Error bounds on the quadrupole moment Θ_xx of 2-borylphenol

2-Borylphenol, C₆H₇BO, is the planar ring C(OH)–C(BH₂)–CH–CH–CH–CH, numbered 1 to 6 in that order, with O7 on C1 and B8 on C2. The ring atoms lie on a circle in the yz plane, with z pointing from its centre to C1 and numbers increasing from +z towards +y, and outside bonds are radial (120° angles within substituents, O–H turned towards the next ring atom). It has C1–C2 = 1.44, C2–C3 = 1.42, C3–C4 = 1.39, C4–C5 = 1.40, C5–C6 = 1.39, C6–C1 = 1.40, C1–O7 = 1.33, C2–B8 = 1.53, O–H = 0.97, B–H = 1.19 and C–H = 1.09 Å. Ĥ is the Coulomb Hamiltonian of 8 π electrons (48 more are frozen) in 8 orbitals: π₁² π₂² π₃² π₄² of Hartree–Fock (RHF) in cc-pVDZ, and the 4 virtual π combinations closest to the STO-3G space. Its rounded integrals define a finite-basis problem, not the continuum one. Energies are in mEh, with totals counted from E(RHF) = −330.844 Eh. The Fock levels are π₁ −596 (66% on O7), π₂ −481 (22% on C4), π₃ −350 (29% on C2), π₄ −313 (32% on C4), π₅ 148 (46% on B8), π₆ 247 (28% on C1), π₇ 308 (39% on B8) and π₈ 474 (21% on C2). Percentages are uncertified weights of orbitals on atoms and, below, of vectors in excitations i → a of the RHF determinant (only the largest are listed).

ψ is the lowest of 1764 ¹A′ states (in Cs), and A is the quadrupole moment Θ_xx, ½Σq(3x² − r²) over all charges q, about the centre of nuclear charge (in ea₀²). Operators are projected on these states. Atomic orbitals are the valence STO-3G functions, projected on the active orbitals and Löwdin-orthogonalized. Enclose ⟨A⟩ in ψ from the means E, a and standard deviations σ, Δ of Ĥ, A in trial states φ: the normalized Møller–Plesset wavefunctions through a given order. A sharp floor under the second level may be used. Bounds are rounded outwards. Widths are taken from the printed bounds; other table entries, intermediate steps and diagnostics use unrounded values.

As an exception, ratios quoted in the text come from the printed numbers. Bounds on sin θ are rounded up, and the worst-case cos θ down.

The one-electron matrix of A has the rounded eigenvalues −0.28, 0.68, 3.01, 3.31, 5.56, 6.43, 7.85, 9.15, and the nuclei and frozen electrons add −34.99. Filling the unrounded ones from either end with 4 pairs gives A₋ = −21.6 ≤ A ≤ A₊ = 23. Shell by shell, RHF gives −34.991 (nuclei and frozen electrons) + 2×5.345 (π₁) + 2×3.807 (π₂) + 2×2.664 (π₃) + 2×3.460 (π₄) ≈ −4.44. The determinant's Δ² = 2×1.86² (π₃ → π₇) + 2×1.35² (π₁ → π₆) + 2×1.17² (π₄ → π₆) + 2×1.06² (π₁ → π₅) + 2×0.664² (π₂ → π₆) + 2×0.640² (π₄ → π₈) + … ≈ 4.59², and its σ² = 224² is 8.6% π₄² → π₆², 8.6% π₃ π₄ → π₅ π₆ and 6.4% π₂ π₄ → π₆ π₈. The second ¹A′ level (57% π₄ → π₅), rounded down, is β = 155. A verified Cholesky factorization of Ĥ − β plus a rank-one term proves that only ψ lies below it (this step needs the whole matrix, and is not timed below).

Write ψ = φ cos θ + χ sin θ, with χ ⊥ φ. Any admixture of levels above β adds to the spread of φ's energy, so (Temple, Eckart) tan θ ≤ σ/(β − E), which for order 1 is 93.71/(155 + 49.6): at worst, sin θ = 0.4165 and cos θ = 0.9091. If B ⪰ 0 has mean b in φ, Cauchy–Schwarz gives ⟨B⟩ ≥ ⟨ψ|B|φ⟩²/b ≥ (b cos θ − Δ sin θ)²/b for a positive bracket (Weinhold). Here a = −4.37 and Δ = 4.307. For B = A + 21.6 the bracket is 17.23×0.9091 − 4.307×0.4165 = 13.87, so ⟨A⟩ ≥ −21.6 + 13.87²/17.23 ≈ −10.5. For B = 23 − A the bracket is 27.37×0.9091 − 4.307×0.4165 = 23.09, so ⟨A⟩ ≤ 23 − 23.09²/27.37 ≈ 3.6.

The same steps for each trial state, with the milliseconds taken to find it, give:
φ | dimension | ms | E | σ | a | Δ | sin θ ≤ | lower | upper
RHF | 1 | <0.1 | 0.0 | 224 | −4.44 | 4.59 | 0.823 | −19.6 | 18.0
order 1 | 153 | 2 | −49.6 | 93.7 | −4.37 | 4.31 | 0.417 | −10.5 | 3.6
order 2 | 1195 | 3 | −58.7 | 51.0 | −4.32 | 4.25 | 0.232 | −7.2 | −0.9
order 3 | 1747 | 4 | −61.5 | 29.2 | −4.29 | 4.22 | 0.134 | −5.8 | −2.6
order 4 | 1764 | 6 | −62.4 | 16.7 | −4.28 | 4.20 | 0.0768 | −5.1 | −3.4
order 6 | 1764 | 8 | −62.7 | 5.25 | −4.26 | 4.18 | 0.0242 | −4.48 | −4.04
order 8 | 1764 | 10 | −62.8 | 1.50 | −4.26 | 4.17 | 0.00691 | −4.32 | −4.20

The RHF value, −4.4405, is first excluded by order 8, and that proves that correlation in this space raises ⟨A⟩ by 0.12 to 0.25 ea₀². ⟨A⟩ is negative, as order 2 is the first to prove. The width at order 8 is 67% of 0.180, the distance from RHF's −4.440 to the uncertified true −4.260.

Diagonalization (uncertified) gives E₀ = −62.76 and ⟨A⟩ = −4.260, and locates the slack. For some of the trial states, the table compares the bound on sin θ that an exact E₀ would allow with the true value, and then shows what the error χ is made of and how much it changes ⟨A⟩:
φ | E − E₀ | Eckart's √((E − E₀)/(β − E₀)) | true sin θ | χ | cosine of χ and (A − a)φ | linear term, sin 2θ ⟨χ, Aφ⟩ | ⟨A⟩ − a
order 1 | 13 | 0.25 | 0.15 | 79% doubles | 0.042 | 0.054 | 0.11
order 2 | 4.0 | 0.14 | 0.086 | 70% doubles | 0.062 | 0.045 | 0.064
order 3 | 1.3 | 0.077 | 0.049 | 64% doubles | 0.070 | 0.029 | 0.035
order 4 | 0.40 | 0.043 | 0.027 | 59% doubles | 0.071 | 0.016 | 0.018
order 6 | 0.035 | 0.013 | 0.0078 | 49% doubles | 0.058 | 0.0038 | 0.0040

At order 2, the bound on sin θ is 2.7 times the truth: it allows for an error only 218 above E₀, while the root-mean-square excitation is 595. For order 2, (A − a)φ is 91% singles and χ mainly doubles, and taking the two as parallel overstates the linear term 16-fold.

With order 8's sin θ ≤ 0.00691, other observables are bounded too:
observable | range | RHF | a | Δ | lower | upper
occupation of π₅, the number of electrons in that orbital | [0, 2] | 0 | 0.0484 | 0.255 | 0.0449 | 0.0521
π population of O7, the number of electrons in its atomic orbital | [0, 2] | 1.8748 | 1.8760 | 0.334 | 1.8713 | 1.8807